Replacing the long-range repulsion in a 10-dot piece of the triangular lattice by a short-range lower bound

The dots, with one orbital each, lie on a triangular grid:

 1   2
   3   4   5
 6       7   8   9
              10

The 14 nearest-neighbour bonds are 1–2–3–4–5, 7–8–9–10, 1–3, 2–4, 3–6, 4–7, 5–7, 5–8 and 8–10. The Hamiltonian is H = −t Σ hᵢⱼ + U Σ nᵢ↑nᵢ↓ + Σ Vᵢⱼnᵢnⱼ, where hᵢⱼ = Σσ (c†ᵢσ cⱼσ + h.c.) hops along a bond. Here t = 1 and U = 4, so energies are in units of t. The last sum has each pair of dots once. At r spacings apart, Vᵢⱼ is 1/r rounded to 0.01.

E₀ is the lowest energy of this finite extended Hubbard model with three electrons. How much of the repulsion can a short-range model keep, while staying below it as an operator?

Bounds are rounded outwards (lower ones down, upper ones up), and the uniform repulsion W is rounded down. Errors come from the printed numbers.

Up to one-body terms the repulsion is ½Σᵢⱼ Vᵢⱼnᵢnⱼ, with Vᵢᵢ = U. Some of its rows are:
dot 1: 4.00, 1.00, 1.00, 0.58, 0.38, 0.58, 0.38, 0.29, 0.23, 0.23
dot 2: 1.00, 4.00, 1.00, 1.00, 0.58, 0.50, 0.50, 0.38, 0.29, 0.28
dot 3: 1.00, 1.00, 4.00, 1.00, 0.50, 1.00, 0.58, 0.38, 0.28, 0.29
dot 4: 0.58, 1.00, 1.00, 4.00, 1.00, 0.58, 1.00, 0.58, 0.38, 0.38
dot 5: 0.38, 0.58, 0.50, 1.00, 4.00, 0.38, 1.00, 1.00, 0.58, 0.50
dot 6: 0.58, 0.50, 1.00, 0.58, 0.38, 4.00, 0.50, 0.33, 0.25, 0.28
dot 7: 0.38, 0.50, 0.58, 1.00, 1.00, 0.50, 4.00, 1.00, 0.50, 0.58
dot 8: 0.29, 0.38, 0.38, 0.58, 1.00, 0.33, 1.00, 4.00, 1.00, 1.00

Put xᵢ = nᵢ − ρᵢ, with ρ = (0.24, 0.35, 0.42, 0.37, 0.29, 0.08, 0.28, 0.43, 0.27, 0.27) rounded from the density of H's numerical ground state and adjusted so that Σxᵢ = 0; all eigenvalues below are on such neutral vectors. If V − W is positive semidefinite on them, dropping ½x·(V − W)x can only lower the energy. This is Onsager's argument, and it leaves the repulsion W and a one-body potential. The simpler model's ground state, tried in the full H, also gives an upper bound. A uniform on-site W can be as large as V's least eigenvalue, 2.615, whose charge pattern is (0.23, −0.20, −0.39, 0.59, −0.31, 0.14, −0.31, 0.42, −0.09, −0.10). With W = 2.61, the dropped term's mean in H's numerical ground state is spread over V's eigenvectors as follows.

eigenvalue v | ⟨x²⟩ along it | ½(v − 2.61)⟨x²⟩
2.615 | 0.3357 | 0.001
2.810 | 0.3331 | 0.033
2.842 | 0.3080 | 0.036
2.924 | 0.2643 | 0.041
3.069 | 0.2582 | 0.059
3.170 | 0.2855 | 0.080
3.649 | 0.1511 | 0.078
4.094 | 0.1804 | 0.134
5.417 | 0.0942 | 0.132

A small semidefinite program then chooses, for each of two ranges, a W that is positive semidefinite on neutral vectors and makes that mean nearly least, and V − W ⪰ 0 is checked exactly after rounding. The table has each entry where some W isn't 0.

dot or pair | V | W on-site | W up to one bond
1 | 4.00 | 2.74 | 3.37
2 | 4.00 | 2.92 | 3.42
3 | 4.00 | 2.69 | 3.56
4 | 4.00 | 2.29 | 3.16
5 | 4.00 | 2.85 | 2.97
6 | 4.00 | 2.77 | 3.38
7 | 4.00 | 2.81 | 2.97
8 | 4.00 | 2.56 | 3.52
9 | 4.00 | 2.96 | 3.64
10 | 4.00 | 2.91 | 3.68
1–2 | 1.00 | 0 | 0.47
1–3 | 1.00 | 0 | 0.57
2–3 | 1.00 | 0 | 0.56
2–4 | 1.00 | 0 | 0.36
3–4 | 1.00 | 0 | 0.43
3–6 | 1.00 | 0 | 0.52
4–5 | 1.00 | 0 | 0.27
4–7 | 1.00 | 0 | 0.27
5–7 | 1.00 | 0 | 0.16
5–8 | 1.00 | 0 | 0.34
7–8 | 1.00 | 0 | 0.32
8–9 | 1.00 | 0 | 0.68
8–10 | 1.00 | 0 | 0.68
9–10 | 1.00 | 0 | 0.73

Each interacting model's energy is certified by Cholesky factorization in every spin sector, in about 0.02 s. The best determinant found gives −6.197, which is 0.185 above the last row's upper bound. Errors are measured from that bound, as shares of this correlation energy.

W | largest eigenvalue of V − W | dropped term's mean in H's state | Σ⟨nᵢ↑nᵢ↓⟩ in the simpler model | E₀ ≥ | E₀ ≤ | lower bound's error
none (Hartree) | 5.42 | 3.480 | 0.20 | −10.077 | −6.089 | 1997%
uniform on-site | 2.81 | 0.594 | 0.12 | −7.005 | −6.352 | 337%
on-site | 2.65 | 0.463 | 0.12 | −6.871 | −6.355 | 264%
up to one bond | 0.87 | 0.138 | 0.10 | −6.523 | −6.381 | 76%
all of V | 0.00 | 0.000 | 0.10 | −6.383 | −6.382 | –

Cutting V off in the fluctuations x, while keeping the one-body potential, isn't safe. Taking U alone or U and the bonds' Vᵢⱼ as W leaves least eigenvalues of −1.39 and −1.46 in V − W, and gives energies of about −5.460 and −6.247, both above E₀.